Lehmann's bounds on two ¹Σ⁺ levels of BLiH⁷⁺ (line with spacings R and 3R/2, R = 0.8 bohr)

Two electrons move in the continuum around fixed nuclei: B, Li and H lie on a line in that order, with spacings R and 3R/2, where R = 0.8. In atomic units Ĥ = h₁ + h₂ + 1/r₁₂, with h = −∇²/2 − 5/r_B − 3/r_Li − 1/r_H. Energies omit the nuclear repulsion, 15/0.8 + 3/1.2 + 5/2 = 23.75. The point group is C∞v, of whose rotations about the z axis only multiples of 45° are used to sort the states. In the sector ¹Σ⁺ (totally symmetric), the levels are E₀ ≤ E₁ ≤ …, with each multiplet counted once. Enclose the lowest few together.

Energy bounds are rounded outwards (lower ones and ρ down, upper ones up), and certified gaps are rounded up. The height above E₀ and its percentage come from the printed bounds.

The states of h below −2 are counted by the eigenvalues above 1 of its Birman–Schwinger kernel. Expanding that in 1950 Sturmians, with a bound on the rest, shows that eigenvalue number 30 is at most 0.978, so there are only 29: 9×σ + 6×π + 3×δ + φ. Gaussian orbitals |i⟩ approximate those, and 3×σ + 2×π more allow for correlation. Bounds on their residuals prove h ≥ Σ eᵢ|i⟩⟨i| − 2(1 − P), where P projects on all 36. These are the main ones used below, with their radius about the centre of charge, their mean inverse distance from each kind of centre (which shows where they sit) and their e:

orbital | √⟨r²⟩ | ⟨1/r_B⟩ | ⟨1/r_Li⟩ | ⟨1/r_H⟩ | e
1σ | 0.566 | 4.87 | 1.38 | 0.52 | −16.896
2σ | 0.580 | 1.61 | 3.25 | 0.79 | −10.725
3σ | 1.28 | 1.29 | 0.89 | 0.56 | −5.793
4σ | 1.3 | 1.03 | 1.10 | 1.26 | −5.222
5σ | 1.4 | 0.97 | 1.18 | 0.59 | −4.530
6σ | 2.0 | 0.72 | 0.77 | 0.99 | −3.134

Without repulsion a configuration has its bare energy, the sum of its e. A state with an electron outside P is only known to lie above −16.896 − 2 = −18.896, a ceiling on every bound from these orbitals. Bazley's projection restores part of the repulsion: by Cauchy–Schwarz, 1/r₁₂ is at least the operator that is (Q r₁₂ Q)⁻¹ on a set Q of configurations and 0 elsewhere, so that replacement lowers every level.

Alone in Q, a configuration is lifted by 1/⟨r₁₂⟩, which is less than its true ⟨1/r₁₂⟩, while the others stay at their bare energies. The lowest few are:

sector | configuration | bare | ⟨r₁₂⟩ | bare + 1/⟨r₁₂⟩ | ⟨1/r₁₂⟩
¹Σ⁺ | (1σ)² | −16.896 − 16.896 = −33.792 | 0.4544 | −31.59 | 3.03
¹Σ⁺ | 1σ 2σ | −16.896 − 10.725 = −27.621 | 0.8063 | −26.38 | 1.68
¹Σ⁺ | 1σ 3σ | −16.896 − 5.793 = −22.689 | 1.120 | −21.80 | 1.26
¹Σ⁺ | 1σ 4σ | −16.896 − 5.222 = −22.118 | 1.466 | −21.44 | 0.990
¹Σ⁺ | (2σ)² | −10.725 − 10.725 = −21.450 | 0.6801 | −19.98 | 2.04
¹Σ⁺ | 1σ 5σ | −16.896 − 4.530 = −21.426 | 1.331 | −20.67 | 0.979
¹Σ⁺ | 1σ 6σ | −16.896 − 3.134 = −20.030 | 2.059 | −19.54 | 0.734

That projection supplies a ρ ≤ Eₙ. Take the lowest n Ritz functions ψ of K correlated Gaussians, with upper bounds λ and residuals r = (Ĥ − λ)ψ. If their matrix of (Ĥ − x)(Ĥ − ρ) has k negative eigenvalues, then at least k levels lie between x and ρ, so Eₙ₋ₖ > x. That is Lehmann's bound. Even with half its kinetic energy, h is certified to stay above −32. So with T the electrons' kinetic energy and any s > 0, Ĥ + c ≥ (T + s)/2 for c = 64 + s/2. Dividing the product by Ĥ + c gives a weighted bound, in which (ρ + c)μ takes the place of ‖r‖² when x is near λ, for a certified μ ≥ 2⟨r|(T + s)⁻¹|r⟩. For comparison, "one by one" estimates the gap from applying that to single functions from the top down, each taking as its ρ the better of the result for the level above and Bazley's bound on it.

¹Σ⁺ has 12·13/2 (σ⊗σ) + 8·9/2 (π⊗π) + 3·4/2 (δ⊗δ) + 1·2/2 (φ⊗φ) = 121 configurations. With Q made from the lowest orbitals:

orbitals | size of Q | E₀ ≥ | E₁ ≥ | E₂ ≥
1 | 1 | −31.592 | −27.621 | −22.689
2 | 3 | −31.522 | −26.298 | −22.689
4 | 4 | −31.514 | −26.296 | −22.689
5 | 7 | −31.480 | −26.285 | −22.118
7 | 16 | −31.452 | −26.243 | −21.755
13 | 22 | −31.446 | −26.241 | −21.753
18 | 47 | −31.425 | −26.215 | −21.717
29 | 73 | −31.422 | −26.213 | −21.714
31 | 94 | −31.306 | −26.122 | −21.661
36 | 121 | −31.195 | −26.088 | −21.635

Take n = 2, ρ = −21.635, s = 20 and c = 74. In brackets is each Ritz value's gap to its weighted lower bound, with both rounded outwards:

K | λ₀ | λ₁ | seconds
8 | −30.750 (1.911) | −25.717 (4.709) | 0.3
16 | −30.896 (0.440) | −25.910 (1.370) | 0.7
32 | −30.922 (0.093) | −25.963 (0.241) | 1.5
64 | −30.9290 (0.0089) | −25.971 (0.037) | 4.2
128 | −30.92957 (0.00080) | −25.9729 (0.0031) | 14
256 | −30.929625 (0.000078) | −25.97302 (0.00029) | 49

At K = 256, the certified gaps compare with the estimates from the matrix's diagonal alone:

level | ‖r‖²/(ρ − λ) | unweighted gap | μ(ρ + c)/(ρ − λ) | weighted gap | one by one
E₀ | 3.61/9.294625 ≈ 0.39 | 0.40 | 1.36×10⁻⁵·52.365/9.294625 ≈ 7.7×10⁻⁵ | 0.000078 | 0.00013
E₁ | 3.37/4.33802 ≈ 0.78 | 0.78 | 2.37×10⁻⁵·52.365/4.33802 ≈ 0.00029 | 0.00029 | 0.00029

level | leading configurations (uncertified) | best enclosure | height above E₀
E₀ | (1σ)² 98% | [−30.929703, −30.929625] | —
E₁ | 1σ 2σ 97% | [−25.97331, −25.97302] | [4.956315, 4.956683] (±0.0037%)